Temple's bound by hand for the lowest S level of charges −1, −1, +3 with masses 3, 1, ∞

Particles 1, 2 and 3 have charges −1, −1, +3 and masses 3, 1, ∞, and move in continuous space. With ħ = 1,
H = p₁²/6 + p₂²/2 − 3/r₁ − 3/r₂ + 1/r₁₂,
where r₁ and r₂ are measured from particle 3.
The S sector has L = 0 and even parity. Its continuum starts at E∞ = −13.5, the 1s energy of the pair (1, 3). Enclose its lowest level E₁ with a single exponential, relative to the binding energy B = E∞ − E₁.

Bounds are rounded outwards (lower ones down, upper ones up). Gaps and the final percentages come from the printed numbers.

The next level. Removing the positive term 1/r₁₂ lowers the first levels to −18 (1s1s), −14.625 (1s2s) and −14 (1s3s). On 1s1s and 1s2s, r₁₂ has the matrix D ≈ [0.5339, −0.1796; −0.1796, 2.009], and by Cauchy–Schwarz 1/r₁₂ is at least the operator that is D⁻¹ on them and 0 elsewhere (Bazley's projection). Adding D⁻¹ to their energies gives [−16.069, 0.173; 0.173, −14.112], with eigenvalues −16.084 and −14.097. 1s3s and the higher states stay put, so, rounding down, E₂ ≥ −14.1. With no level in between, (H − E₁)(H + 14.1) ≥ 0, which is Temple's E₁ ≥ ⟨H⟩ − σ²/(−14.1 − ⟨H⟩) for a state with ⟨H⟩ < −14.1 and variance σ².

An uncorrelated function. Take φ = exp(−9r₁ − 2.2r₂), with θᵢ the angle at particle i:
Hφ/φ = −15.92 − 0.8/r₂ + 1/r₁₂.
Here ⟨1/r₂⟩ = 2.2 and ⟨1/r₁₂⟩ ≈ 2.047, so ⟨H⟩ ≈ −15.9200 − 1.7600 + 2.0470 = −15.633. Also ⟨1/r₁₂²⟩ ≈ 7.683, ⟨1/r₂²⟩ = 9.68 and ⟨1/(r₂r₁₂)⟩ ≈ 7.015. The covariances of 1/r₂ and 1/r₁₂ are
[4.84, 2.51; 2.51, 3.49].
Weighted by the coefficients in Hφ/φ, the diagonal gives 3.098 + 3.490 and the cross terms −4.016, so σ² ≈ 2.572. Subtracting 2.572/1.533 gives −17.32 ≤ E₁ ≤ −15.633.

A correlated function. Take φ = exp(−9r₁ − 2.8r₂ + 0.45r₁₂):
Hφ/φ = −17.555 − 0.2/r₂ + 0.4/r₁₂ + 1.35 cos θ₁ + 1.26 cos θ₂.
Here ⟨1/r₂⟩ ≈ 2.385, ⟨1/r₁₂⟩ ≈ 2.133, ⟨cos θ₁⟩ ≈ 0.2870 and ⟨cos θ₂⟩ ≈ 0.9225, so ⟨H⟩ ≈ −17.5550 − 0.4770 + 0.8532 + 0.3875 + 1.1624 = −15.6289, which rounds up to −15.628. The covariances of 1/r₂, 1/r₁₂, cos θ₁ and cos θ₂ are
[5.894, 2.728, 0.3031, −0.2294; 2.728, 3.612, −0.05212, −0.1675; 0.3031, −0.05212, 0.3078, −0.01861; −0.2294, −0.1675, −0.01861, 0.03287].
Weighted by the coefficients in Hφ/φ, the diagonal gives 0.236 + 0.578 + 0.561 + 0.052 and the cross terms −0.773, so σ² ≈ 0.654. Subtracting 0.654/1.528 gives −16.057 ≤ E₁ ≤ −15.628.

For scale, a separate calculation with 91 Hylleraas terms gives −15.66124 ≤ E₁ ≤ −15.66110, whose upper end gives B ≈ 2.16. These are several choices of exp(−αr₁ − βr₂ + γr₁₂), some tuned on a coarse grid:
choice | α, β, γ | E₁ ≤ | σ² | E₁ ≥ | gap/B
hydrogenic | 9, 3, 0 | −15.328 | 5.66 | −19.94 | 2.1
tuned for ⟨H⟩ at γ = 0 | 9, 2.2, 0 | −15.633 | 2.572 | −17.32 | 0.78
tuned for Temple at γ = 0 | 9, 2.2, 0 | −15.633 | 2.572 | −17.32 | 0.78
tuned for ⟨H⟩ | 9, 2.4, 0.25 | −15.6503 | 1.136 | −16.384 | 0.34
tuned for Temple | 9, 2.8, 0.45 | −15.628 | 0.654 | −16.057 | 0.20
exact cusps | 9, 3, 0.75 | −15.5941 | 1.5134 | −16.608 | 0.47

One more term, ψ = (1 + t f) exp(−9r₁ − 2.8r₂ + 0.45r₁₂), with t chosen for the lower bound:
f | t | E₁ ≤ | σ² | E₁ ≥ | gap/B
r₁₂² | −0.098 | −15.602 | 0.562 | −15.977 | 0.17
r₁r₂ cos θ₃ | 0.36 | −15.640 | 0.373 | −15.883 | 0.11
r₂² | 0.21 | −15.640 | 0.587 | −16.022 | 0.18
The table leaves out f = r₁₂, (r₁ − r₂)², r₁r₂, r₁, r₂ and (r₁₂ − r₂), each of which removes under 3% of the lower bound's error. For f = r₁r₂ cos θ₃, in Lehmann's form, E₁ ≥ −14.1 + ‖(H + 14.1)ψ‖²/⟨ψ|H + 14.1|ψ⟩ ≈ −14.1 − (2.991 − 1.372t + 1.832t²)/(1.529 + 0.05028t − 0.09774t²), which at t = 0.36 is at least −15.883.

Measured from −15.66110, that function's upper bound is 0.98% of B higher and its lower bound 10% lower, against 110% without repulsion. Bazley's small matrix itself gives E₁ ≥ −16.09, which is 20% lower.